What an optimal P, Q and G certificate looks like

Example 1: phosphirane with its C1–C2 bond stretched to 1.70 Å, in 6-31G

Phosphirane (C₂H₅P, SMILES C1CP1, with its heavy atoms numbered from the left), with its C1–C2 bond stretched from 1.50 to 1.70 Å. Its nuclei are fixed at these points, in Å:
C1 0.774 −0.013 −0.85
C2 0.774 −0.013 0.85
P −0.845 0.103 0
H4 1.169 0.888 −1.288
H5 1.075 −0.939 −1.307
H6 1.075 −0.939 1.307
H7 1.169 0.888 1.288
H8 −1.101 −1.277 0
We keep 18 electrons in 34 localized RHF/6-31G orbitals, and freeze 14 core electrons. Filled in Hartree–Fock: 1 = σ(C1–C2), 2 = σ(C1–P), 3 = σ(C1–H4), 4 = σ(C1–H5), 5 = σ(C2–P), 6 = σ(C2–H6), 7 = σ(C2–H7), 8 = sp(P), 9 = σ(P–H8). Empty: 10 = σ*(C1–C2), 11 = σ*(C1–P), 12 = σ*(C1–H4), 13 = σ*(C1–H5), 14 = σ*(C2–P), 15 = σ*(C2–H6), 16 = σ*(C2–H7), 17 = σ*(P–H8). Outer (empty, and beyond the valence shells): 18–21 = s, px, py, pz on C1; 22–25 = s, px, py, pz on C2; 26–29 = s, px, py, pz on P; 30 = s on H4; 31 = s on H5; 32 = s on H6; 33 = s on H7; 34 = s on H8.

H is the Hamiltonian in these orbitals, defined by its integrals rounded to doubles, and E₀ is its lowest singlet energy, in this finite basis and not the continuum. Energies are in millihartree, measured from the Hartree–Fock energy, rounded to −419.22949 hartree. Hartree–Fock means the solution that our iterations reach, which need not be the lowest. Bounds are proved, rounding errors included, and other numbers are only computed. The bounds are rounded outwards, and the windows between them come from the printed numbers. A solve can stop short of its optimum, usually by under 0.1 millihartree, so two solves of the same program can differ slightly.

A lower bound L comes from a semidefinite program that writes H − L as a sum of squares, plus terms that vanish at this electron number and spin. The P, Q and G conditions supply the squares O†O in which O is a sum of terms a_p a_q (P), of terms a†_p a†_q (Q), or of terms a†_p a_q and a constant (G).

An upper bound comes from a trial state, for which we try two or more choices of orbitals and starting point, suggested by a rough solve of a larger program that also has squares of cubic operators, and keep the most promising. Apart from the bound, we compute the state's second-order perturbation correction, from a random sample of its terms if there are too many to sum.

A selected-CI trial state of about 1.7 million determinants in localized orbitals gives E₀ ≤ −283.9, and second-order perturbation theory would lower its energy by 5.2. P, Q and G give E₀ ≥ −390.0, so the window between the bounds is 106.1 wide.

Each condition splits into blocks by the spin of O. Singlet P has the terms b(p,q) = (a_p↑ a_q↓ + a_q↑ a_p↓)/√2 and b(p,p) = a_p↑ a_p↓, and singlet Q has their adjoints. Singlet G has e(p,q) = (a†_p↑ a_q↑ + a†_p↓ a_q↓)/√2. For a triplet block we show one spin component, which carries the weight of all three. Every term of G has its Hartree–Fock mean subtracted. A block's weight is the sum of its squared coefficients, its rank counts its orthogonal squares that weigh over 1 millihartree, and its slack is the mean of its squares in the trial state. The slacks add up to the window, apart from rounding. A spin multiplet of squares counts once in the rank, and in full in the weight.
block | rank | weight | slack
singlet P | 313 | 17000 | 10.81
triplet P | 236 | 32000 | 10.43
singlet Q | 26 | 1800 | 6.90
triplet Q | 2 | 140 | 0.61
singlet G | 231 | 33000 | 58.43
triplet G | 135 | 16000 | 18.87

Let Z be a block's Gram matrix, so that its squares sum to Σ Z_AB A†B over its terms A and B. A term's weight is Z_AA. Completing the square on A splits off Z_AA O†O, with O = Σ_B (Z_AB/Z_AA) B. The bound is tight only if O nearly annihilates the ground state. If Hartree–Fock dominates that state, O is built mostly of terms that annihilate Hartree–Fock, and uses the other terms X to cancel what correlation leaves. If X is nearly orthogonal to the rest of those, its best coefficient is about −Σ_B c_B ⟨X†B⟩/⟨X†X⟩, where the c_B are the coefficients of the terms that annihilate Hartree–Fock. Below, means are in the trial state, in thousandths.

Singlet P. Here are some of its heaviest terms.
term | orbitals | weight
b(34,34) | outer s(H8) | 360
b(34,9) | outer s(H8) and σ(P–H8) | 290
b(32,32) | outer s(H6) | 280
b(33,33) | outer s(H7) | 280
b(34,17) | outer s(H8) and σ*(P–H8) | 270
b(33,16) | outer s(H7) and σ*(C2–H7) | 240
b(32,15) | outer s(H6) and σ*(C2–H6) | 230
b(31,4) | outer s(H5) and σ(C1–H5) | 160

Complete the square on b(34,34). The largest term of O that doesn't annihilate Hartree–Fock is X = b(9,9), for σ(P–H8), with ⟨X†X⟩ = 980. The largest that do are these.
term B | orbitals | coefficient | ⟨B†B⟩ | ⟨X†B⟩
b(34,34) | outer s(H8) | 1.00 | 0.69 | −25
b(34,17) | outer s(H8) and σ*(P–H8) | 0.55 | 0.32 | −12
b(34,9) | outer s(H8) and σ(P–H8) | −0.41 | 0.57 | −6
b(17,17) | σ*(P–H8) | 0.31 | 11.9 | −95
b(17,9) | σ*(P–H8) and σ(P–H8) | −0.29 | 5.9 | 5
b(34,28) | outer s(H8) and outer py(P) | −0.07 | 0.20 | 13
b(26,17) | outer s(P) and σ*(P–H8) | 0.05 | 0.35 | −5
b(26,9) | outer s(P) and σ(P–H8) | −0.05 | 2.5 | −2
These suggest −(−1.00·25 − 0.55·12 + 0.41·6 − 0.31·95 − 0.29·5 − 0.07·13 − 0.05·5 + 0.05·2)/980 = 0.062 for the coefficient of X, and the certificate has 0.075.
With only the terms that annihilate Hartree–Fock, ⟨O†O⟩ would be 4.3. With all its terms it is 0.26.

Complete the square on b(32,32). The largest term of O that doesn't annihilate Hartree–Fock is X = b(6,6), for σ(C2–H6), with ⟨X†X⟩ = 981. The largest that do are these.
term B | orbitals | coefficient | ⟨B†B⟩ | ⟨X†B⟩
b(32,32) | outer s(H6) | 1.00 | 0.70 | −25
b(15,15) | σ*(C2–H6) | 0.37 | 6.8 | −79
b(32,15) | outer s(H6) and σ*(C2–H6) | 0.35 | 0.083 | −8
b(32,6) | outer s(H6) and σ(C2–H6) | −0.32 | 0.77 | 4
b(15,6) | σ*(C2–H6) and σ(C2–H6) | −0.31 | 5.2 | −6
These suggest −(−1.00·25 − 0.37·79 − 0.35·8 − 0.32·4 + 0.31·6)/981 = 0.058 for the coefficient of X, and the certificate has 0.077.
With only the terms that annihilate Hartree–Fock, ⟨O†O⟩ would be 3.8. With all its terms it is 0.52.

Triplet P. Here are some of its heaviest terms.
term | orbitals | weight
a33↑ a7↑ | outer s(H7) and σ(C2–H7) | 1200
a32↑ a6↑ | outer s(H6) and σ(C2–H6) | 1200
a34↑ a9↑ | outer s(H8) and σ(P–H8) | 1100
a16↑ a7↑ | σ*(C2–H7) and σ(C2–H7) | 590
a13↑ a4↑ | σ*(C1–H5) and σ(C1–H5) | 590
a19↑ a2↑ | outer px(C1) and σ(C1–P) | 390
a22↑ a5↑ | outer s(C2) and σ(C2–P) | 380
a26↑ a8↑ | outer s(P) and sp(P) | 350

Complete the square on a33↑ a7↑. Its largest terms are these.
term B | orbitals | coefficient | ⟨B†B⟩
a33↑ a7↑ | outer s(H7) and σ(C2–H7) | 1.00 | 0.095
a16↑ a7↑ | σ*(C2–H7) and σ(C2–H7) | 0.46 | 1.5
a33↑ a6↑ | outer s(H7) and σ(C2–H6) | −0.09 | 1.2
a33↑ a5↑ | outer s(H7) and σ(C2–P) | −0.09 | 1.2
a33↑ a1↑ | outer s(H7) and σ(C1–C2) | −0.09 | 1.2
a33↑ a9↑ | outer s(H7) and σ(P–H8) | 0.07 | 1.2
a33↑ a8↑ | outer s(H7) and sp(P) | −0.07 | 1.2
a33↑ a3↑ | outer s(H7) and σ(C1–H4) | −0.06 | 1.3
With only the terms that annihilate Hartree–Fock, ⟨O†O⟩ would be 0.20. With all its terms it is 0.21.

Complete the square on a19↑ a2↑. Its largest terms are these.
term B | orbitals | coefficient | ⟨B†B⟩
a19↑ a2↑ | outer px(C1) and σ(C1–P) | 1.00 | 0.90
a18↑ a2↑ | outer s(C1) and σ(C1–P) | −0.54 | 0.82
a18↑ a4↑ | outer s(C1) and σ(C1–H5) | −0.35 | 0.76
a11↑ a2↑ | σ*(C1–P) and σ(C1–P) | 0.34 | 6.2
a18↑ a3↑ | outer s(C1) and σ(C1–H4) | −0.34 | 0.78
With only the terms that annihilate Hartree–Fock, ⟨O†O⟩ would be 0.55. With all its terms it is 0.53.

Singlet Q. Here are some of its heaviest terms.
term | orbitals | weight
b(6,6)† | σ(C2–H6) | 210
b(8,8)† | sp(P) | 200
b(9,9)† | σ(P–H8) | 170
b(2,2)† | σ(C1–P) | 95
b(1,1)† | σ(C1–C2) | 80
b(2,1)† | σ(C1–P) and σ(C1–C2) | 24
b(9,8)† | σ(P–H8) and sp(P) | 22
b(8,2)† | sp(P) and σ(C1–P) | 17

Complete the square on b(6,6)†. The largest term of O that doesn't annihilate Hartree–Fock is X = b(15,15)†, for σ*(C2–H6), with ⟨X†X⟩ = 986. The largest that do are these.
term B | orbitals | coefficient | ⟨B†B⟩ | ⟨X†B⟩
b(6,6)† | σ(C2–H6) | 1.00 | 8.4 | −79
b(7,7)† | σ(C2–H7) | 0.15 | 8.4 | −8
b(5,5)† | σ(C2–P) | 0.13 | 10.7 | −7
b(1,1)† | σ(C1–C2) | 0.11 | 13.1 | −6
b(7,6)† | σ(C2–H7) and σ(C2–H6) | 0.11 | 1.7 | 8
These suggest −(−1.00·79 − 0.15·8 − 0.13·7 − 0.11·6 + 0.11·8)/986 = 0.082 for the coefficient of X, and the certificate has 0.104.
With only the terms that annihilate Hartree–Fock, ⟨O†O⟩ would be 10.5. With all its terms it is 3.6.

Triplet Q. Here are some of its heaviest terms.
term | orbitals | weight
a†14↑ a†5↑ | σ*(C2–P) and σ(C2–P) | 27
a†17↑ a†9↑ | σ*(P–H8) and σ(P–H8) | 26
a†10↑ a†1↑ | σ*(C1–C2) and σ(C1–C2) | 18

Complete the square on a†14↑ a†5↑. The largest term of O that doesn't annihilate Hartree–Fock is X = a†23↑ a†14↑, for outer px(C2) and σ*(C2–P), with ⟨X†X⟩ = 976. The largest that do are these.
term B | orbitals | coefficient | ⟨B†B⟩ | ⟨X†B⟩
a†14↑ a†5↑ | σ*(C2–P) and σ(C2–P) | 1.00 | 6.5 | 9
a†17↑ a†9↑ | σ*(P–H8) and σ(P–H8) | −0.90 | 3.9 | 0
a†11↑ a†2↑ | σ*(C1–P) and σ(C1–P) | 0.67 | 6.5 | 0
a†14↑ a†1↑ | σ*(C2–P) and σ(C1–C2) | 0.34 | 24.5 | −4
a†10↑ a†1↑ | σ*(C1–C2) and σ(C1–C2) | −0.33 | 6.8 | 0
a†11↑ a†8↑ | σ*(C1–P) and sp(P) | 0.25 | 11.6 | 0
a†14↑ a†8↑ | σ*(C2–P) and sp(P) | 0.25 | 11.6 | −1
These suggest −(1.00·9 − 0.34·4 − 0.25·1)/976 = −0.008 for the coefficient of X, and the certificate has −0.008.
With only the terms that annihilate Hartree–Fock, ⟨O†O⟩ would be 12.4. With all its terms it is 12.4.

Singlet G. Here are some of its heaviest terms.
term | orbitals | weight
e(7,33) | outer s(H7) → σ(C2–H7) | 650
e(6,32) | outer s(H6) → σ(C2–H6) | 640
e(6,15) | σ*(C2–H6) → σ(C2–H6) | 570
e(9,34) | outer s(H8) → σ(P–H8) | 510
e(1,10) | σ*(C1–C2) → σ(C1–C2) | 490
e(2,11) | σ*(C1–P) → σ(C1–P) | 400
e(9,17) | σ*(P–H8) → σ(P–H8) | 390
e(4,4) | σ(C1–H5) | 350

Complete the square on e(7,33). The largest term of O that doesn't annihilate Hartree–Fock is X = e(16,7), for σ(C2–H7) → σ*(C2–H7), with ⟨X†X⟩ = 986. The largest that do are these.
term B | orbitals | coefficient | ⟨B†B⟩ | ⟨X†B⟩
e(7,33) | outer s(H7) → σ(C2–H7) | 1.00 | 1.5 | −6
e(7,16) | σ*(C2–H7) → σ(C2–H7) | 0.33 | 10.9 | −79
e(7,7) | σ(C2–H7) | −0.18 | 22.4 | 3
e(16,16) | σ*(C2–H7) | −0.16 | 17.4 | −3
e(33,33) | outer s(H7) | −0.10 | 2.0 | 0
These suggest −(−1.00·6 − 0.33·79 − 0.18·3 + 0.16·3)/986 = 0.033 for the coefficient of X, and the certificate has 0.037.
With only the terms that annihilate Hartree–Fock, ⟨O†O⟩ would be 3.0. With all its terms it is 0.52.

Complete the square on e(9,34). The largest term of O that doesn't annihilate Hartree–Fock is X = e(34,9), for σ(P–H8) → outer s(H8), with ⟨X†X⟩ = 985. The largest that do are these.
term B | orbitals | coefficient | ⟨B†B⟩ | ⟨X†B⟩
e(9,34) | outer s(H8) → σ(P–H8) | 1.00 | 1.3 | −25
e(9,17) | σ*(P–H8) → σ(P–H8) | 0.25 | 12.4 | −8
e(9,9) | σ(P–H8) | −0.17 | 26.4 | 4
e(8,34) | outer s(H8) → sp(P) | −0.16 | 0.23 | 3
e(17,17) | σ*(P–H8) | −0.15 | 27.4 | 0
e(9,28) | outer py(P) → σ(P–H8) | −0.13 | 1.6 | 9
e(17,34) | outer s(H8) → σ*(P–H8) | −0.13 | 1.4 | 0
e(34,34) | outer s(H8) | −0.09 | 2.0 | −4
These suggest −(−1.00·25 − 0.25·8 − 0.17·4 − 0.16·3 − 0.13·9 + 0.09·4)/985 = 0.029 for the coefficient of X, and the certificate has 0.037.
With only the terms that annihilate Hartree–Fock, ⟨O†O⟩ would be 3.2. With all its terms it is 0.42.

Triplet G. Here are some of its heaviest terms.
term | orbitals | weight
a†9↓ a34↑ | outer s(H8) → σ(P–H8) | 760
a†4↓ a31↑ | outer s(H5) → σ(C1–H5) | 600
a†3↓ a30↑ | outer s(H4) → σ(C1–H4) | 590
a†4↓ a13↑ | σ*(C1–H5) → σ(C1–H5) | 300
a†3↓ a12↑ | σ*(C1–H4) → σ(C1–H4) | 300
a†9↓ a17↑ | σ*(P–H8) → σ(P–H8) | 220
a†6↓ a6↑ | σ(C2–H6) | 180
a†7↓ a7↑ | σ(C2–H7) | 180

Complete the square on a†9↓ a34↑. The largest term of O that doesn't annihilate Hartree–Fock is X = a†17↓ a9↑, for σ(P–H8) → σ*(P–H8), with ⟨X†X⟩ = 980. The largest that do are these.
term B | orbitals | coefficient | ⟨B†B⟩ | ⟨X†B⟩
a†9↓ a34↑ | outer s(H8) → σ(P–H8) | 1.00 | 0.91 | 8
a†9↓ a17↑ | σ*(P–H8) → σ(P–H8) | 0.30 | 10.6 | 95
a†34↓ a34↑ | outer s(H8) | −0.16 | 0.59 | 0
a†9↓ a9↑ | σ(P–H8) | 0.07 | 4.3 | −4
a†9↓ a27↑ | outer px(P) → σ(P–H8) | 0.07 | 0.35 | 3
These suggest −(1.00·8 + 0.30·95 − 0.07·4 + 0.07·3)/980 = −0.037 for the coefficient of X, and the certificate has −0.041.
With only the terms that annihilate Hartree–Fock, ⟨O†O⟩ would be 2.4. With all its terms it is 0.12.

Complete the square on a†4↓ a13↑. The largest term of O that doesn't annihilate Hartree–Fock is X = a†13↓ a4↑, for σ(C1–H5) → σ*(C1–H5), with ⟨X†X⟩ = 983. The largest that do are these.
term B | orbitals | coefficient | ⟨B†B⟩ | ⟨X†B⟩
a†4↓ a13↑ | σ*(C1–H5) → σ(C1–H5) | 1.00 | 7.2 | 79
a†4↓ a31↑ | outer s(H5) → σ(C1–H5) | 0.82 | 0.88 | 6
a†3↓ a12↑ | σ*(C1–H4) → σ(C1–H4) | 0.24 | 7.2 | 10
a†2↓ a19↑ | outer px(C1) → σ(C1–P) | 0.16 | 0.48 | 1
a†2↓ a11↑ | σ*(C1–P) → σ(C1–P) | 0.16 | 10.9 | 12
a†1↓ a21↑ | outer pz(C1) → σ(C1–C2) | −0.15 | 0.31 | 0
a†1↓ a10↑ | σ*(C1–C2) → σ(C1–C2) | 0.14 | 13.7 | 13
a†13↓ a31↑ | outer s(H5) → σ*(C1–H5) | 0.12 | 1.3 | 3
These suggest −(1.00·79 + 0.82·6 + 0.24·10 + 0.16·1 + 0.16·12 + 0.14·13 + 0.12·3)/983 = −0.092 for the coefficient of X, and the certificate has −0.116.
With only the terms that annihilate Hartree–Fock, ⟨O†O⟩ would be 13.1. With all its terms it is 1.8.

Example 2: formaldehyde beside the allyl anion, 1.90 Å apart (singlet), in 6-31G

The definitions and methods carry over from above, with every symbol now referring to this example.

Formaldehyde beside the allyl anion, stacked in parallel 1.90 Å apart (atoms 1 to 4 are the first one's). Its nuclei are fixed at these points, in Å:
C1 0 −0.521 −1.121
O 0 0.671 −1.121
H3 −0.927 −1.119 −1.121
H4 0.927 −1.119 −1.121
C5 −0.183 −1.244 0.779
C6 0.4 0 0.779
C7 −0.183 1.244 0.779
H8 −1.259 −1.375 0.779
H9 0.408 −2.154 0.779
H10 1.5 0 0.779
H11 −1.259 1.375 0.779
H12 0.408 2.154 0.779
We keep 30 electrons in 54 localized RHF/6-31G orbitals, and freeze 10 core electrons. Filled in Hartree–Fock: 1 = σ(C1–O), 2 = π(C1–O), 3 = σ(C1–H3), 4 = σ(C1–H4), 5 = p(C1) − p(C5) − p(C6), 6 = sp(O), 7 = p(O), 8 = σ(C5–C6), 9 = σ(C5–H8), 10 = σ(C5–H9), 11 = σ(C6–C7), 12 = π(C6–C7), 13 = σ(C6–H10), 14 = σ(C7–H11), 15 = σ(C7–H12). Empty: 16 = σ*(C1–O), 17 = p(C1) − p(O) + p(C5), 18 = σ*(C1–H3), 19 = σ*(C1–H4), 20 = σ*(C5–C6), 21 = π*(C5–C6–C7), 22 = σ*(C5–H8), 23 = σ*(C5–H9), 24 = σ*(C6–C7), 25 = σ*(C6–H10), 26 = σ*(C7–H11), 27 = σ*(C7–H12). Outer (empty, and beyond the valence shells): 28–31 = s, px, py, pz on C1; 32–35 = s, px, py, pz on O; 36 = s on H3; 37 = s on H4; 38–41 = s, px, py, pz on C5; 42–45 = s, px, py, pz on C6; 46–49 = s, px, py, pz on C7; 50 = s on H8; 51 = s on H9; 52 = s on H10; 53 = s on H11; 54 = s on H12.

Energies are in millihartree, measured from the Hartree–Fock energy, rounded to −230.02017 hartree.

A selected-CI trial state of about 500,000 determinants in localized orbitals gives E₀ ≤ −526.4, and second-order perturbation theory would lower its energy by 43.5. P, Q and G give E₀ ≥ −805.2, so the window between the bounds is 278.8 wide.

block | rank | weight | slack
singlet P | 713 | 29000 | 24.53
triplet P | 543 | 53000 | 18.13
singlet Q | 54 | 4000 | 17.52
triplet Q | 12 | 790 | 2.46
singlet G | 576 | 67000 | 173.39
triplet G | 326 | 30000 | 42.68

Singlet P. Here are some of its heaviest terms.
term | orbitals | weight
b(52,52) | outer s(H10) | 260
b(51,51) | outer s(H9) | 260
b(50,50) | outer s(H8) | 260
b(53,53) | outer s(H11) | 260
b(37,37) | outer s(H4) | 260
b(36,18) | outer s(H3) and σ*(C1–H3) | 210
b(37,19) | outer s(H4) and σ*(C1–H4) | 200
b(50,9) | outer s(H8) and σ(C5–H8) | 200

Complete the square on b(52,52). The largest term of O that doesn't annihilate Hartree–Fock is X = b(13,13), for σ(C6–H10), with ⟨X†X⟩ = 983. The largest that do are these.
term B | orbitals | coefficient | ⟨B†B⟩ | ⟨X†B⟩
b(52,52) | outer s(H10) | 1.00 | 0.76 | −26
b(25,25) | σ*(C6–H10) | 0.37 | 7.0 | −80
b(52,25) | outer s(H10) and σ*(C6–H10) | 0.35 | 0.035 | −4
b(25,13) | σ*(C6–H10) and σ(C6–H10) | −0.32 | 4.4 | −4
b(52,13) | outer s(H10) and σ(C6–H10) | −0.32 | 0.57 | 5
b(43,25) | outer px(C6) and σ*(C6–H10) | 0.17 | 0.058 | 6
These suggest −(−1.00·26 − 0.37·80 − 0.35·4 + 0.32·4 − 0.32·5 + 0.17·6)/983 = 0.057 for the coefficient of X, and the certificate has 0.090.
With only the terms that annihilate Hartree–Fock, ⟨O†O⟩ would be 4.2. With all its terms it is 1.1.

Complete the square on b(37,19). The largest term of O that doesn't annihilate Hartree–Fock is X = b(4,4), for σ(C1–H4), with ⟨X†X⟩ = 983. The largest that do are these.
term B | orbitals | coefficient | ⟨B†B⟩ | ⟨X†B⟩
b(37,19) | outer s(H4) and σ*(C1–H4) | 1.00 | 0.052 | −4
b(19,19) | σ*(C1–H4) | 0.52 | 7.1 | −79
b(37,37) | outer s(H4) | 0.48 | 0.85 | −27
b(37,4) | outer s(H4) and σ(C1–H4) | −0.46 | 0.76 | 5
b(37,28) | outer s(H4) and outer s(C1) | 0.31 | 0.037 | −5
b(37,29) | outer s(H4) and outer px(C1) | 0.24 | 0.075 | −8
b(19,4) | σ*(C1–H4) and σ(C1–H4) | −0.22 | 6.1 | −5
These suggest −(−1.00·4 − 0.52·79 − 0.48·27 − 0.46·5 − 0.31·5 − 0.24·8 + 0.22·5)/983 = 0.064 for the coefficient of X, and the certificate has 0.092.
With only the terms that annihilate Hartree–Fock, ⟨O†O⟩ would be 4.9. With all its terms it is 1.0.

Triplet P. Here are some of its heaviest terms.
term | orbitals | weight
a33↑ a7↑ | outer px(O) and p(O) | 950
a37↑ a4↑ | outer s(H4) and σ(C1–H4) | 950
a36↑ a3↑ | outer s(H3) and σ(C1–H3) | 910
a54↑ a15↑ | outer s(H12) and σ(C7–H12) | 890
a51↑ a10↑ | outer s(H9) and σ(C5–H9) | 870
a50↑ a9↑ | outer s(H8) and σ(C5–H8) | 860
a52↑ a13↑ | outer s(H10) and σ(C6–H10) | 860
a32↑ a6↑ | outer s(O) and sp(O) | 770

Complete the square on a33↑ a7↑. Its largest terms are these.
term B | orbitals | coefficient | ⟨B†B⟩
a33↑ a7↑ | outer px(O) and p(O) | 1.00 | 0.53
a32↑ a6↑ | outer s(O) and sp(O) | 0.58 | 0.65
a35↑ a2↑ | outer pz(O) and π(C1–O) | 0.31 | 0.82
a34↑ a6↑ | outer py(O) and sp(O) | 0.24 | 0.88
a32↑ a1↑ | outer s(O) and σ(C1–O) | 0.23 | 2.7
a16↑ a1↑ | σ*(C1–O) and σ(C1–O) | 0.21 | 3.0
With only the terms that annihilate Hartree–Fock, ⟨O†O⟩ would be 0.40. With all its terms it is 0.43.

Complete the square on a54↑ a15↑. Its largest terms are these.
term B | orbitals | coefficient | ⟨B†B⟩
a54↑ a15↑ | outer s(H12) and σ(C7–H12) | 1.00 | 0.072
a27↑ a15↑ | σ*(C7–H12) and σ(C7–H12) | 0.56 | 1.2
a43↑ a15↑ | outer px(C6) and σ(C7–H12) | −0.12 | 0.89
a44↑ a15↑ | outer py(C6) and σ(C7–H12) | −0.11 | 1.2
a54↑ a14↑ | outer s(H12) and σ(C7–H11) | −0.10 | 1.3
a54↑ a27↑ | outer s(H12) and σ*(C7–H12) | −0.08 | 0.012
a54↑ a11↑ | outer s(H12) and σ(C6–C7) | −0.08 | 1.3
a34↑ a15↑ | outer py(O) and σ(C7–H12) | −0.07 | 2.8
With only the terms that annihilate Hartree–Fock, ⟨O†O⟩ would be 0.24. With all its terms it is 0.25.

Singlet Q. Here are some of its heaviest terms.
term | orbitals | weight
b(6,6)† | sp(O) | 300
b(10,10)† | σ(C5–H9) | 230
b(15,15)† | σ(C7–H12) | 230
b(14,14)† | σ(C7–H11) | 230
b(13,13)† | σ(C6–H10) | 230
b(1,1)† | σ(C1–O) | 210
b(3,3)† | σ(C1–H3) | 200
b(11,11)† | σ(C6–C7) | 180

Complete the square on b(6,6)†. The largest term of O that doesn't annihilate Hartree–Fock is X = b(17,17)†, for p(C1) − p(O) + p(C5), with ⟨X†X⟩ = 945. The largest that do are these.
term B | orbitals | coefficient | ⟨B†B⟩ | ⟨X†B⟩
b(6,6)† | sp(O) | 1.00 | 2.5 | −15
b(7,7)† | p(O) | 0.32 | 3.4 | −4
b(2,2)† | π(C1–O) | 0.28 | 11.6 | −90
b(1,1)† | σ(C1–O) | 0.19 | 2.9 | −6
b(17,2)† | p(C1) − p(O) + p(C5) and π(C1–O) | −0.17 | 19.4 | −29
b(6,1)† | sp(O) and σ(C1–O) | 0.11 | 0.84 | 1
b(32,6)† | outer s(O) and sp(O) | −0.10 | 8.3 | 0
These suggest −(−1.00·15 − 0.32·4 − 0.28·90 − 0.19·6 + 0.17·29 + 0.11·1)/945 = 0.040 for the coefficient of X, and the certificate has 0.068.
With only the terms that annihilate Hartree–Fock, ⟨O†O⟩ would be 6.7. With all its terms it is 5.2.

Triplet Q. Here are some of its heaviest terms.
term | orbitals | weight
a†16↑ a†1↑ | σ*(C1–O) and σ(C1–O) | 250
a†17↑ a†2↑ | p(C1) − p(O) + p(C5) and π(C1–O) | 75
a†17↑ a†1↑ | p(C1) − p(O) + p(C5) and σ(C1–O) | 48
a†17↑ a†5↑ | p(C1) − p(O) + p(C5) and p(C1) − p(C5) − p(C6) | 22
a†21↑ a†5↑ | π*(C5–C6–C7) and p(C1) − p(C5) − p(C6) | 20
a†7↑ a†2↑ | p(O) and π(C1–O) | 18
a†20↑ a†8↑ | σ*(C5–C6) and σ(C5–C6) | 17
a†24↑ a†11↑ | σ*(C6–C7) and σ(C6–C7) | 14

Complete the square on a†16↑ a†1↑. The largest term of O that doesn't annihilate Hartree–Fock is X = a†21↑ a†16↑, for π*(C5–C6–C7) and σ*(C1–O), with ⟨X†X⟩ = 955. The largest that do are these.
term B | orbitals | coefficient | ⟨B†B⟩ | ⟨X†B⟩
a†16↑ a†1↑ | σ*(C1–O) and σ(C1–O) | 1.00 | 2.5 | 1
a†17↑ a†2↑ | p(C1) − p(O) + p(C5) and π(C1–O) | 0.48 | 6.5 | 0
a†19↑ a†7↑ | σ*(C1–H4) and p(O) | 0.20 | 9.1 | 0
a†18↑ a†7↑ | σ*(C1–H3) and p(O) | −0.19 | 9.2 | 0
a†18↑ a†3↑ | σ*(C1–H3) and σ(C1–H3) | 0.18 | 4.0 | 0
a†16↑ a†6↑ | σ*(C1–O) and sp(O) | 0.18 | 6.7 | −4
These suggest −(1.00·1 − 0.18·4)/955 = 0.000 for the coefficient of X, and the certificate has −0.008.
With only the terms that annihilate Hartree–Fock, ⟨O†O⟩ would be 3.2. With all its terms it is 3.3.

Singlet G. Here are some of its heaviest terms.
term | orbitals | weight
e(1,16) | σ*(C1–O) → σ(C1–O) | 870
e(7,33) | outer px(O) → p(O) | 700
e(11,24) | σ*(C6–C7) → σ(C6–C7) | 680
e(8,20) | σ*(C5–C6) → σ(C5–C6) | 670
e(6,32) | outer s(O) → sp(O) | 630
e(4,37) | outer s(H4) → σ(C1–H4) | 560
e(1,1) | σ(C1–O) | 560
e(4,19) | σ*(C1–H4) → σ(C1–H4) | 550

Complete the square on e(1,16). The largest term of O that doesn't annihilate Hartree–Fock is X = e(17,2), for π(C1–O) → p(C1) − p(O) + p(C5), with ⟨X†X⟩ = 963. The largest that do are these.
term B | orbitals | coefficient | ⟨B†B⟩ | ⟨X†B⟩
e(1,16) | σ*(C1–O) → σ(C1–O) | 1.00 | 11.0 | −61
e(2,17) | p(C1) − p(O) + p(C5) → π(C1–O) | 0.28 | 24.4 | −90
e(6,6) | sp(O) | −0.27 | 10.3 | 0
e(1,34) | outer py(O) → σ(C1–O) | −0.27 | 1.1 | 7
e(7,33) | outer px(O) → p(O) | 0.27 | 8.2 | −34
e(1,30) | outer py(C1) → σ(C1–O) | −0.25 | 0.65 | 5
e(7,7) | p(O) | −0.25 | 14.6 | 1
e(2,35) | outer pz(O) → π(C1–O) | 0.24 | 4.8 | −19
These suggest −(−1.00·61 − 0.28·90 − 0.27·7 − 0.27·34 − 0.25·5 − 0.25·1 − 0.24·19)/963 = 0.107 for the coefficient of X, and the certificate has 0.158.
With only the terms that annihilate Hartree–Fock, ⟨O†O⟩ would be 53.2. With all its terms it is 7.6.

Complete the square on e(4,19). The largest term of O that doesn't annihilate Hartree–Fock is X = e(19,4), for σ(C1–H4) → σ*(C1–H4), with ⟨X†X⟩ = 986. The largest that do are these.
term B | orbitals | coefficient | ⟨B†B⟩ | ⟨X†B⟩
e(4,19) | σ*(C1–H4) → σ(C1–H4) | 1.00 | 10.3 | −79
e(4,37) | outer s(H4) → σ(C1–H4) | 0.38 | 1.5 | −3
e(4,29) | outer px(C1) → σ(C1–H4) | −0.23 | 0.70 | 5
e(1,1) | σ(C1–O) | 0.22 | 12.4 | 0
e(16,16) | σ*(C1–O) | 0.22 | 13.1 | 0
e(4,28) | outer s(C1) → σ(C1–H4) | −0.22 | 0.27 | 1
e(37,37) | outer s(H4) | −0.21 | 2.3 | 0
These suggest −(−1.00·79 − 0.38·3 − 0.23·5 − 0.22·1)/986 = 0.083 for the coefficient of X, and the certificate has 0.145.
With only the terms that annihilate Hartree–Fock, ⟨O†O⟩ would be 26.4. With all its terms it is 7.3.

Triplet G. Here are some of its heaviest terms.
term | orbitals | weight
a†9↓ a50↑ | outer s(H8) → σ(C5–H8) | 580
a†10↓ a51↑ | outer s(H9) → σ(C5–H9) | 580
a†15↓ a54↑ | outer s(H12) → σ(C7–H12) | 570
a†14↓ a53↑ | outer s(H11) → σ(C7–H11) | 570
a†13↓ a52↑ | outer s(H10) → σ(C6–H10) | 560
a†4↓ a37↑ | outer s(H4) → σ(C1–H4) | 550
a†3↓ a36↑ | outer s(H3) → σ(C1–H3) | 530
a†1↓ a16↑ | σ*(C1–O) → σ(C1–O) | 330

Complete the square on a†9↓ a50↑. The largest term of O that doesn't annihilate Hartree–Fock is X = a†22↓ a9↑, for σ(C5–H8) → σ*(C5–H8), with ⟨X†X⟩ = 985. The largest that do are these.
term B | orbitals | coefficient | ⟨B†B⟩ | ⟨X†B⟩
a†9↓ a50↑ | outer s(H8) → σ(C5–H8) | 1.00 | 0.90 | 3
a†9↓ a22↑ | σ*(C5–H8) → σ(C5–H8) | 0.47 | 6.8 | 77
a†9↓ a43↑ | outer px(C6) → σ(C5–H8) | 0.21 | 0.027 | 1
a†9↓ a39↑ | outer px(C5) → σ(C5–H8) | −0.19 | 0.23 | 4
a†9↓ a28↑ | outer s(C1) → σ(C5–H8) | −0.11 | 0.017 | 0
a†9↓ a38↑ | outer s(C5) → σ(C5–H8) | 0.11 | 0.15 | −1
These suggest −(1.00·3 + 0.47·77 + 0.21·1 − 0.19·4 − 0.11·1)/985 = −0.039 for the coefficient of X, and the certificate has −0.049.
With only the terms that annihilate Hartree–Fock, ⟨O†O⟩ would be 2.8. With all its terms it is 0.52.

Complete the square on a†10↓ a51↑. The largest term of O that doesn't annihilate Hartree–Fock is X = a†23↓ a10↑, for σ(C5–H9) → σ*(C5–H9), with ⟨X†X⟩ = 985. The largest that do are these.
term B | orbitals | coefficient | ⟨B†B⟩ | ⟨X†B⟩
a†10↓ a51↑ | outer s(H9) → σ(C5–H9) | 1.00 | 0.95 | 3
a†10↓ a23↑ | σ*(C5–H9) → σ(C5–H9) | 0.48 | 6.8 | 78
a†10↓ a39↑ | outer px(C5) → σ(C5–H9) | 0.18 | 0.23 | −2
a†10↓ a44↑ | outer py(C6) → σ(C5–H9) | 0.18 | 0.034 | 0
a†10↓ a43↑ | outer px(C6) → σ(C5–H9) | −0.17 | 0.022 | −2
These suggest −(1.00·3 + 0.48·78 − 0.18·2 + 0.17·2)/985 = −0.041 for the coefficient of X, and the certificate has −0.049.
With only the terms that annihilate Hartree–Fock, ⟨O†O⟩ would be 2.8. With all its terms it is 0.51.